A particle on a tree of eight sites with two leads

A particle hops with amplitude −1 along the bonds 1–2, 2–3, 3–4, 3–5, 5–6, 5–7, 7–8, and along semi-infinite chains: one at site 2 and one at site 4. The graph's sites have energies ε, and the chains' sites 0. Is the bottom of the spectrum, E₀, a bound state below the band edge −2?
  (a) ε = (0, 0, 0, 0, 0, 0, 0, 0)
  (b) ε = (0, 0, 0, 0, 0, 1, 1, 0)
  (c) ε = (0, 0, 0, 0, 0, 0, 0, 1)
  (d) ε = (1, 0, 1, 0, 2, 1, 2, 2)

Bounds are rounded outwards (lower ones down, upper ones up). Percentages come from the rounded numbers as printed.

(a) No hopping is positive, so for any positive ψ, H minus the ratios Hψ/ψ is a sum of squares. The least ratio is therefore a lower bound, even if ψ is not normalizable. Let ψ change by a factor x with each step out along a chain, where the ratio is then −x − 1/x. With x = 3/5 and ψ = (10, 21, 25, 15, 20, 9, 11, 5), Hψ on the graph is
  −21, −10 − 25 − 63/5 = −238/5, −21 − 15 − 20 = −56, −25 − 9 = −34, −25 − 9 − 11 = −45, −20, −20 − 5 = −25, −11
The least ratio is −25/11 there and −34/15 outside, so E₀ ≥ −25/11 ≥ −2.2728.

For an upper bound, take x = 3/5 and ψ = (3, 7, 8, 5, 7, 3, 4, 2). A chain at site i has the amplitudes ψᵢx, ψᵢx², …, which add ψᵢ²x²/(1 − x²) to the squared norm and −2ψᵢ²x/(1 − x²) to the energy. Over the chains Σψᵢ² = 74, so ⟨H⟩ = [−2(21 + 56 + 40 + 56 + 21 + 28 + 8) − 74·(15/8)]/[225 + 74·(9/16)] = −4790/2133 ≤ −2.2456. As that is below −2, the particle binds.

Hence −2.2728 ≤ E₀ ≤ −2.2456, a gap of 11% of the trial state's binding energy (2.2456 − 2 = 0.2456). Numerically (uncertified) E₀ ≈ −2.2486, so the lower bound has 89% of the slack.

(b) With x = 7/11 and ψ = (11, 24, 27, 18, 18, 6, 7, 4), Hψ is
  −24, −11 − 27 − 168/11 = −586/11, −24 − 18 − 18 = −60, −27 − 126/11 = −423/11, −27 − 6 − 7 = −40, 6 − 18 = −12, 7 − 18 − 4 = −15, −7
The least ratio is −20/9 there and −170/77 outside, so E₀ ≥ −20/9 ≥ −2.2223.

For an upper bound, take x = 2/3 and ψ = (4, 8, 9, 6, 6, 2, 2, 1). Over the chains Σψᵢ² = 100, so ⟨H⟩ = [−2(32 + 72 + 54 + 54 + 12 + 12 + 2) + 4 + 4 − 100·(12/5)]/[242 + 100·(4/5)] = −354/161 ≤ −2.1987. As that is below −2, the particle binds.

Hence −2.2223 ≤ E₀ ≤ −2.1987, a gap of 12% of the trial state's binding energy (2.1987 − 2 = 0.1987). Numerically E₀ ≈ −2.2011, so the lower bound has 90% of the slack.

(c) With x = 3/5 and ψ = (10, 21, 25, 15, 20, 9, 11, 4), Hψ is
  −21, −10 − 25 − 63/5 = −238/5, −21 − 15 − 20 = −56, −25 − 9 = −34, −25 − 9 − 11 = −45, −20, −20 − 4 = −24, 4 − 11 = −7
The least ratio is −34/15 there and −34/15 outside, so E₀ ≥ −34/15 ≥ −2.2667.

For an upper bound, take x = 3/5 and ψ = (3, 7, 8, 5, 6, 3, 3, 1). Over the chains Σψᵢ² = 74, so ⟨H⟩ = [−2(21 + 56 + 40 + 48 + 18 + 18 + 3) + 1 − 74·(15/8)]/[202 + 74·(9/16)] = −4366/1949 ≤ −2.2401. As that is below −2, the particle binds.

Hence −2.2667 ≤ E₀ ≤ −2.2401, a gap of 11% of the trial state's binding energy (2.2401 − 2 = 0.2401). Numerically E₀ ≈ −2.2422, so the lower bound has 92% of the slack.

(d) With x = 1 and ψ = (1, 3, 2, 2, 1, 1, 1, 1), Hψ is
  1 − 3 = −2, −1 − 2 − 3 = −6, 2 − 3 − 2 − 1 = −4, −2 − 2 = −4, 2 − 2 − 1 − 1 = −2, 1 − 1 = 0, 2 − 1 − 1 = 0, 2 − 1 = 1
The least ratio is −2 there and −2 outside, so E₀ ≥ −2. So nothing binds below the band. Long waves on a chain approach −2, so E₀ = −2.